Thermal correlation of the spin-½ XY antiferromagnet on the kagome lattice at T = 6

The infinite kagome lattice has sites A, B and C in each cell (x,y). The bonds are A–B, A–B(−1,0), A–C, A–C(0,−1), B–C, B–C(1,−1) and their translates, where a bare letter means cell 0. Each site has Pauli matrices X, Y, Z, and H is the sum of XᵢXⱼ + YᵢYⱼ over bonds. Bound ⟨X₁X₂⟩, where spin 1 is on A and spin 2 is on B, in any equilibrium state at temperature T = 6 that has all of H's symmetries.

Bounds are rounded outwards (lower ones down, upper ones up), unless marked "about". Gaps come from the printed numbers.

In equilibrium no local operator a can lower the free energy, which gives the energy–entropy balance ⟨a†[H,a]⟩/T ≥ ⟨a†a⟩ ln(⟨a†a⟩/⟨aa†⟩). The right side is convex, and so at least its tangent (1 + t)⟨a†a⟩ − c⟨aa†⟩ whenever c ≥ eᵗ.

Number the nearby sites 3 = B(−1,0), 4 = C, 5 = C(0,−1), 6 = A(1,0), 7 = C(1,−1). Then [H, X₁] = −2iZ₁Y₂ − 2iZ₁Y₃ − 2iZ₁Y₄ − 2iZ₁Y₅ and [H, Z₁] = −2iY₁X₂ + 2iX₁Y₂ − 2iY₁X₃ + 2iX₁Y₃ − 2iY₁X₄ + 2iX₁Y₄ − 2iY₁X₅ + 2iX₁Y₅, and so on. Symmetry, with complex conjugation, reduces the averages needed below to m₁ = ⟨X₁X₂⟩, m₂ = ⟨Z₁Z₂⟩, m₃ = ⟨X₂X₃⟩ and m₄ = ⟨X₂X₅⟩. Each inequality is scaled to whole numbers.

For a lower bound:
The positive operator (1 + X₂X₄)(1 + X₁X₄) gives 1 + 3m₁ ≥ 0.
So m₁ ≥ −1/3.

For an upper bound:
a = X₁X₂ + Y₁Y₂ + Z₁Z₂ has ⟨a†a⟩ = 3 − 4m₁ − 2m₂, ⟨aa†⟩ = 3 − 4m₁ − 2m₂ and ⟨a†[H,a]⟩ = −32m₁ + 16m₃ + 16m₄, and with t = 0, c = 1 gives −2m₁ + m₃ + m₄ ≥ 0.
a = X₂ − X₁ + iY₁Z₂ − iZ₁Y₂ has ⟨a†a⟩ = 4 + 4m₂, ⟨aa†⟩ = 4 − 8m₁ − 4m₂ and ⟨a†[H,a]⟩ = −8 − 48m₁ − 8m₂, and with t = −1/8, c = 23/26 gives −101 − 1176m₁ − 653m₂ ≥ 0.
a = Z₂ + iX₁Y₂ − iY₁X₂ − Z₁ has ⟨a†a⟩ = 4 + 8m₁ − 4m₂, ⟨aa†⟩ = 4 − 8m₁ − 4m₂ and ⟨a†[H,a]⟩ = −16 − 96m₁ + 16m₂ − 16m₃ − 16m₄, and with t = −1/4, c = 11/14 gives −53 − 594m₁ + 53m₂ − 56m₃ − 56m₄ ≥ 0.
Added with weights 596, 1, 11, these make −684 − 8902m₁ − 70m₂ − 20m₃ − 20m₄ ≥ 0. As no m exceeds 1 in size, m₁ ≤ −287/4451, about −0.064.

Imposing this for every a on k connected sites, at 12 equally spaced t up to ±1.1, with stationarity and positive density matrices on k + 1 sites, is a semidefinite program. Gaps are relative to the size of a 14-site cluster's uncertified −0.13.
k | shapes of k sites | unknown averages | m₁ ≥ | m₁ ≤ | gap | time
1 | 1 | 2 | −1.000 | 0.002 | 771% | 0.1 s
2 | 1 | 6 | −0.311 | −0.076 | 181% | 0.1 s
3 | 3 | 52 | −0.188 | −0.091 | 75% | 1 s

At k = 3, the range is [−0.334, 0.624] without the balance inequalities, [−0.302, −0.091] with only the negative t, [−0.188, −0.078] with only the positive t, and [−0.200, −0.089] with four t up to ±0.9. Leaving out stationarity changes neither end by as much as 0.001. At other temperatures, with the t spaced to suit, it is [−0.045, −0.035] at T = 24, [−0.094, −0.060] at T = 12, [−0.299, −0.119] at T = 3 and [−0.330, −0.141] at T = 3/2.